Rydberg blockade on a 25-site patch of the honeycomb lattice, at detuning Δ = 2

25 atoms sit on a triangular grid of spacing 1 (dots are empty):
   .   1   .   .
 .   .   2   .
   3   4   .   5
 6   .   7   8
   9  10   .  11
12   .  13  14
  15  16   .  17
18   .  19  20
  21  22   .  23
 .   .  24   .
   .  25   .   .
A radius of 1.9 blockades 76 pairs. No such pair may be doubly excited. In units of half the Rabi frequency, H = −Σ σˣᵢ − Δk on the allowed configurations, where k counts excited atoms and Δ = 2. Bound the lowest energy E₀.

Bounds, including those on Hψ/ψ, ⟨k⟩ and the cliques' levels, are rounded outwards (lower ones down, upper ones up). Widths come from the printed bounds.

Keeping the blockade only inside the cliques {1,2,4}, {3,6,9}, {5,7,8,11}, {10,13,14,16}, {12}, {15,18,21}, {17,19,20,23}, {22,24,25} enlarges the space, which can only lower the energy. Each clique is then a superatom whose drive grows as √size, with lowest level −(2 + √(4 + 4×4))/2 > −3.237, −(2 + √(4 + 4×3))/2 = −3 and −(2 + √(4 + 4×1))/2 > −2.415, so E₀ ≥ −3×3.237 − 4×3 − 2.415 = −24.126.

Off-diagonal elements are ≤ 0, so E₀ ≥ min Hψ/ψ for any ψ > 0 (Barta). The N(k) configurations with k excitations leave at most F(k) atoms free to be excited. Take ψ = 0.96ᵏ. Then Hψ/ψ (last column) is lowest for an excited set that leaves the most free:
k | N | such a set | its free atoms | F | −k/0.96 − 2k − 0.96F ≥
0 | 1 | {} | {1…25} | 25 | −24
1 | 25 | {1} | {3,5…25} | 22 | −24.17
2 | 224 | {1,25} | {3,5…21,23} | 19 | −24.33
3 | 917 | {1,3,5} | {10,12…25} | 15 | −23.53
4 | 1837 | {1,3,5,25} | {10,12…21,23} | 12 | −23.69
5 | 1800 | {1,3,5,21,25} | {10,12,13,14,16,17,20,23} | 8 | −22.89
6 | 818 | {1,3,5,12,21,25} | {13,14,17,20,23} | 5 | −23.05
7 | 144 | {1,3,5,12,13,21,25} | {20,23} | 2 | −23.22
8 | 5 | {1,3,5,12,13,20,21,25} | {} | 0 | −24.34
So this ψ gives E₀ ≥ −24.34. From above, ψ = 1.7ᵏ weights the rows by N×2.89ᵏ ≈ 1, 72.3, 1871, 22,134, 128,145, 362,879, 476,585, 242,464, 24,331. The unrounded weights give ⟨k⟩ ≥ 5.680, so E₀ ≤ −(2 + 2/1.7)⟨k⟩ ≤ −18.04.

Now let ψ be any function of k. Barta gives E₀ ≥ −23.23 if every ratio r(k) = ψ(k+1)/ψ(k) has F(k)r(k) ≤ 23.23 − 2k − k/r(k−1). Rounding each down:
  r(0) = 23.23/25 → 0.929
  r(1) = (23.23 − 2 − 1/0.929)/22 → 0.916
  r(2) = (23.23 − 4 − 2/0.916)/19 → 0.897
  r(3) = (23.23 − 6 − 3/0.897)/15 → 0.925
  r(4) = (23.23 − 8 − 4/0.925)/12 → 0.908
  r(5) = (23.23 − 10 − 5/0.908)/8 → 0.965
  r(6) = (23.23 − 12 − 6/0.965)/5 → 1.002
  r(7) = (23.23 − 14 − 7/1.002)/2 → 1.121
and finally 23.23 − 16 − 8/1.121 ≈ 0.094 ≥ 0. This is a tridiagonal eigenproblem with squared off-diagonals (k+1)F(k) = 25, 44, 57, 60, 60, 48, 35, 16. Rayleigh's upper bound replaces F(k) by its mean (k+1)N(k+1)/N(k), giving 25, 2²×224/25 ≈ 35.8, 3²×917/224 ≈ 36.8, 4²×1837/917 ≈ 32.1, 5²×1800/1837 ≈ 24.5, 6²×818/1800 ≈ 16.4, 7²×144/818 ≈ 8.63, 8²×5/144 ≈ 2.22.

Or each excited atom brings its own factor:
atoms | neighbours | factor | true occupation ≈
1, 25 | 1: {2,4} | 1.46 | 0.84
5, 23 | 5: {2,7,8,11} | 1.07 | 0.50
2, 24 | 2: {1,3,4,5,7} | 0.65 | 0.002
3, 21 | 3: {2,4,6,7,9} | 1.35 | 0.83
6, 18 | 6: {3,4,9,10,12} | 0.76 | 0.01
8, 20 | 8: {4,5,7,10,11,14} | 1.07 | 0.28
11, 17 | 11: {5,7,8,13,14,17} | 0.61 | 0.01
12 | 12: {6,9,10,15,16,18} | 1.21 | 0.80
4, 22 | 4: {1,2,3,6,7,8,10} | 0.65 | 0.002
9, 15 | 9: {3,6,7,10,12,13,15} | 0.76 | 0.002
14 | 14: {8,10,11,13,16,17,20} | 1.06 | 0.09
7, 19 | 7: {2,3,4,5,8,9,10,11,13} | 0.56 | 0.001
10, 16 | 10: {4,6,7,8,9,12,13,14,16} | 0.61 | 0.01
13 | 13: {7,9,10,11,14,15,16,17,19} | 1.06 | 0.68
Of the 5771 configurations, none is worse than the first of these three:
  {2,6,8,13,18,20,24} excited, none free: −14 − 2/0.65 − 2/0.76 − 2/1.07 − 1/1.06 ≥ −22.522
  {1,6,7,14,15,22,23} excited, none free: −14 − 1/1.46 − 2/0.76 − 1/0.56 − 1/1.06 − 1/0.65 − 1/1.07 ≥ −22.519
  {1,6,7,14,18,19,25} excited, none free: −14 − 2/1.46 − 2/0.76 − 2/0.56 − 1/1.06 ≥ −22.517
So E₀ ≥ −22.522, against −24.34 with one factor.

Barta's and Rayleigh's bounds, each optimized separately, with parameters counted after symmetry and widths relative to the 4.1088 that driving provably gains below −16:
  ψ(k), from the two tridiagonal eigenvalues (8 parameters): [−23.2202, −18.2325], 121%
  a factor per excited atom (14 parameters, 0.1 s): [−22.4815, −20.0772], 59%
  × a function of k (21 parameters, 0.1 s): [−21.4379, −20.0797], 33%
  × a factor per free atom (34 parameters, 0.7 s): [−20.3824, −20.1052], 6.7%
  × pair factors at distance 2 in the blockade graph (87 parameters, 4 s): [−20.2120, −20.1073], 2.5%
  eigenvector (all 5771 configurations): [−20.1089, −20.1088]

Eigenvectors also give E₀ ≥ −18.5184 at Δ = 1.75 and −21.7669 at 2.25. By concavity in Δ, the ground state's ⟨k⟩ lies between 4(20.1088 − 18.5184) = 6.3616 and 4(21.7669 − 20.1088) = 6.6324.